Quantum bond vibrations in triphenylene, C₁₈H₁₂

In a Su–Schrieffer–Heeger model without Coulomb terms, 18 π electrons in all, each of spin ½, move on 18 carbon atoms, bonded along 1–2–3–4–5–6–1, 4–18–13–14–15–16–17–18, 5–7–8–9–10–11–12–13, 7–12. The one-electron matrix h has −t on each of the 21 bonds, and each t is the coordinate of its own untruncated oscillator, with the potential (t − 1)²/κ and the quantum ω. In units of an unstrained bond's hopping, κ = 0.4 and ω = 0.1. Enclose the ground energy E, counted from the free oscillators' zero-point energy.

Bounds are rounded outwards (lower ones down, upper ones up), and both terms of a bond's energy are rounded so as to lower it. The tables' gaps come from the printed numbers.

At t = 1, det(x + h) = (x³ + 3x² − 3)(x³ − 3x² + 3)(x⁶ − 6x⁴ + 9x² − 3)². The occupied Hückel levels are −2.532, −1.970, −1.970, −1.347, −1.286, −1.286, −0.879, −0.684, −0.684, which before rounding give −25.274. A Lewis structure that doubles 1–6, 2–3, 4–18, 5–7, 8–9, 10–11, 12–13, 14–15, 16–17, at t = 1.4, gives E ≤ −9·2.4 = −21.6.

At any geometry the electrons' energy is at least −tr|X|, with X = h − μ, and tr|X| ≤ tr(A + XA⁻¹X)/2 for every matrix A > 0. That is quadratic in the t's, so H lies above a set of softened harmonic oscillators. For μ = 0 and a diagonal A, each atom adds −A/2. A bond gains −ct², with c the mean of 1/A on its two atoms, and its ground energy is −c/(1 − κc) + (ω/2)(√(1 − κc) − 1).
A = 1.9, as in McClelland's bound, gives E ≥ −18·0.95 − 21(0.6667 + 0.0056) = −31.2183. Better, take A = 1.8 on the twelve atoms with two bonds and 2.2 on the six atoms with three bonds:
nine bonds of type 2–2: c = 5/9, 1 − κc = 7/9, energy −0.7143 − 0.006
six bonds of type 2–3: c = 50/99, 1 − κc = 79/99, energy −0.633 − 0.0054
six bonds of type 3–3: c = 5/11, 1 − κc = 9/11, energy −0.5556 − 0.0048
So E ≥ −(12·1.8 + 6·2.2)/2 − 9·0.7203 − 6·0.6384 − 6·0.5604 = −31.0755.

From above, relaxing the bonds to t = 1 + κp, with p the bond order, moves the levels to −3.09, −2.46, −2.46, −1.68, −1.59, −1.59, −1.13, −0.87, −0.87, at an elastic cost of 3.110. From the unrounded levels, that determinant gives E ≤ −28.379, and mixing in states with one phonon and one electron–hole pair gives E ≤ −28.421 (40 ms). The unrounded levels' HOMO–LUMO gap goes from 1.368 to 1.744. The tables give upper minus lower bound relative to the upper bound's gain over Hückel, here 3.147. The choice A = |X|, with μ at the Fermi level, makes the inequality exact at one geometry. At the relaxed one its diagonal is 1.68, 1.68, 1.64, 1.93, 1.93, 1.64, 1.93, 1.64, 1.68, 1.68, 1.64, 1.93, 1.93, 1.64, 1.68, 1.68, 1.64, 1.93. The first two rows are worked above, and each later bound is a separate certificate with a full matrix A.
A | E ≥ | gap
a number | −31.2183 | 89%
by number of bonds | −31.0755 | 84%
|X| with every t ≈ 1.24 | −28.551 | 4.1%
|X| at the relaxed geometry | −28.535 | 3.6%
optimized (8 ms) | −28.534 | 3.6%

At the relaxed geometry the comparison potential touches the true one and is convex, so for classical nuclei that geometry is the global minimum (to 10⁻⁶ in energy). The optimized A leaves frequencies of 0.81 to 0.90 times ω. Against the determinant it loses 0.155, 0.49% of that in the potential's minimum and 99.51% in zero-point energy, while the phonon admixture gains 0.042. Uncertified:
bonds | Hückel p | relaxed t | mean t in the lower bound
1–2, 9–10, 15–16 | 0.64 | 1.25 | 1.25
1–6, 2–3, 8–9, 10–11, 14–15, 16–17 | 0.69 | 1.28 | 1.28
3–4, 5–6, 7–8, 11–12, 13–14, 17–18 | 0.60 | 1.24 | 1.24
4–5, 7–12, 13–18 | 0.56 | 1.23 | 1.23
4–18, 5–7, 12–13 | 0.43 | 1.16 | 1.16

one change | range of relaxed t | E ≥, relaxed A | E ≥, optimized A | E ≤ | gap
ω = 0.03 | as above | −28.426 | −28.426 | −28.392 | 1.1%
ω = 0.3 | as above | −28.844 | −28.837 | −28.494 | 11%
ω = 0.5 | as above | −29.153 | −29.135 | −28.557 | 18%
ω = 1 | as above | −29.925 | −29.857 | −28.681 | 35%
κ = 0.1 | 1.04 to 1.07 | −26.093 | −26.093 | −26.062 | 3.9%
κ = 0.2 | 1.08 to 1.14 | −26.909 | −26.909 | −26.849 | 3.8%
κ = 0.3 | 1.12 to 1.21 | −27.723 | −27.722 | −27.635 | 3.7%
κ = 1.2 | 1.44 to 1.85 | −34.989 | −34.985 | −34.706 | 3.0%
κ = 1.5 | 1.52 to 2.07 | −37.400 | −37.395 | −37.065 | 2.8%